A one-dimensional cluster A₂BC with contact forces

The real line holds two bosons A of mass 3, one particle B of mass 1 and one particle C of mass 5. H = Σpᵢ²/2mᵢ + Σgᵢⱼδ(xᵢ − xⱼ) over six pairs (ħ = 1), where g(AA) = −2, g(AB) = −1, g(AC) = −4 and g(BC) = −1. Is A₂BC stable, and where is the bottom E of its spectrum?

Decimal bounds, including those on the margin of stability, are rounded outwards (lower ones down, upper ones up). Percentages come from the printed bounds.

A pair of reduced mass μ has the cusp exp(−κ|x|), with κ = −μg: κ(AA) = 2 × 3/2 = 3, κ(AB) = 1 × 3/4 = 3/4, κ(AC) = 4 × 15/8 = 15/2 and κ(BC) = 1 × 5/6 = 5/6. So A₂ is bound at −½ × 3 × 2 = −3, AB is bound at −½ × 3/4 × 1 = −3/8, AC is bound at −½ × 15/2 × 4 = −15 and BC is bound at −½ × 5/6 × 1 = −5/12.

Hall–Post: the internal kinetic energy is the sum of the pairs' relative ones with weights (mᵢ + mⱼ)/12, and each weight divides that pair's energy. That gives E ≥ −3/(1/2) − 2 × (3/8)/(1/3) − 2 × 15/(2/3) − (5/12)/(1/2) = −649/12 ≥ −54.0834.

Barta: E is at least the least Hψ/ψ of any positive ψ. The product ψ of the six cusps cancels every δ, and decays in each gap at the rate a = Σκ of the pairs spanning it. With vᵢ = −∂ᵢ ln ψ/mᵢ, the six orderings up to reflection have
ordering | a | v | Hψ/ψ = −Σ½mv² | probability, rounded to sum to 1
AABC | 45/4, 33/2, 95/6 | −15/4, −7/4, 2/3, 19/6 | −675/32 − 147/32 − 2/9 − 1805/72 = −2447/48 | 0.0372
AACB | 45/4, 33/2, 7/3 | −15/4, −7/4, 17/6, 7/3 | −675/32 − 147/32 − 1445/72 − 49/18 = −2327/48 | 0.2520
ABAC | 45/4, 145/12, 95/6 | −15/4, −5/6, −5/4, 19/6 | −675/32 − 25/72 − 75/32 − 1805/72 = −2345/48 | 0.0507
ABCA | 45/4, 145/12, 45/4 | −15/4, −5/6, 1/6, 15/4 | −675/32 − 25/72 − 5/72 − 675/32 = −2045/48 | 0.0714
ACAB | 45/4, 145/12, 7/3 | −15/4, −1/6, 13/4, 7/3 | −675/32 − 5/72 − 507/32 − 49/18 = −1907/48 | 0.3442
BAAC | 7/3, 145/12, 95/6 | −7/3, −13/4, −5/4, 19/6 | −49/18 − 507/32 − 75/32 − 1805/72 = −2207/48 | 0.2445
The least value, in AABC, proves E ≥ −2447/48 ≥ −50.9792. The probabilities go as 1/Πa, and averaging with their unrounded values gives E ≤ −547817/12297 ≤ −44.5488.

The v need not be a gradient. Squaring ∂ᵢ + mᵢvᵢ proves E ≥ −max Σ½mv² whenever the separation speeds of two neighbours, before and after their exchange, add up to at least −2g: 4 for AA, 2 for AB, 8 for AC and 2 for BC. The optimum rounds to this, with v reversed and negated in mirror images.
ordering | v | Σ½mv²
AABC | −3.57, −1.57, 0.67, 2.94 | 44.64815
AACB | −3.63, −1.63, 2.68, 2.41 | 44.61075
ABAC | −3.59, −0.92, −1.16, 3.03 | 44.726
ABCA | −3.77, −0.9, 0.1, 3.91 | 44.6815
ACAB | −3.94, −0.23, 3.46, 2.59 | 44.7291
BAAC | −2.51, −3.18, −1.18, 3.11 | 44.5875
In ACAB, for instance, AC has 3.71 + 4.29 = 8 with CAAB, CA has 3.69 + 4.31 = 8 with AACB and AB has −0.87 + 2.87 = 2 with ACBA. Hence E ≥ −44.7291.

For an upper bound, let the rate in a gap depend freely on the two groups that it separates: a = 11.4 for A–ABC, 2.5 for B–A₂C, 15.6 for C–A₂B, 16.2 for A₂–BC and 12.4 for AB–AC.
ordering | probability, rounded to sum to 1 | v | Σ½mv² | contacts Σga
AABC | 0.0409 | −3.8, −1.6, 0.6, 3.12 | 50.02 | −22.8 − 16.2 − 15.6 = −54.6
AACB | 0.2553 | −3.8, −1.6, 2.74, 2.5 | 47.39 | −22.8 − 64.8 − 2.5 = −90.1
ABAC | 0.0535 | −3.8, −1, −16/15, 3.12 | 48.20 | −11.4 − 12.4 − 62.4 = −86.2
ABCA | 0.0731 | −3.8, −1, 0.2, 3.8 | 43.92 | −11.4 − 12.4 − 45.6 = −69.4
ACAB | 0.3335 | −3.8, −0.2, 3.3, 2.5 | 41.22 | −45.6 − 49.6 − 2.5 = −97.7
BAAC | 0.2437 | −2.5, −3.3, −16/15, 3.12 | 45.50 | −2.5 − 24.8 − 62.4 = −89.7
The unrounded entries give E ≤ −44.5921, and sums of 3, 8 and 24 such functions, with identical particles told apart and then symmetrized, give −44.6007, −44.6128 and −44.6161 (0.97 s).

Against E ≤ −44.6161, relative gaps are 21% for Hall–Post, 14% for Barta and 0.090% for the unrounded v, whose bound is −44.6564 (20 ms). Uncertified, the optimum's multipliers (and the trial state) give probability 0.321 (0.330) to ACAB, 0.263 (0.258) to AACB and 0.243 (0.242) to BAAC, the trial state's three likeliest orderings, while ⟨δ⟩ is 6.26 (6.32) for AA, 2.10 (2.10) for AB, 8.80 (8.78) for AC and 2.16 (2.17) for BC.

The same bound on the fragments gives thresholds of at least −41.2122 for B + A₂C, at least −16.5972 for A + ABC, −123/8 for AB + AC, at least −4.3766 for C + A₂B and −41/12 for A₂ + BC. So A₂BC is stable, by at least 3.4039, or about 7.6% of |E|.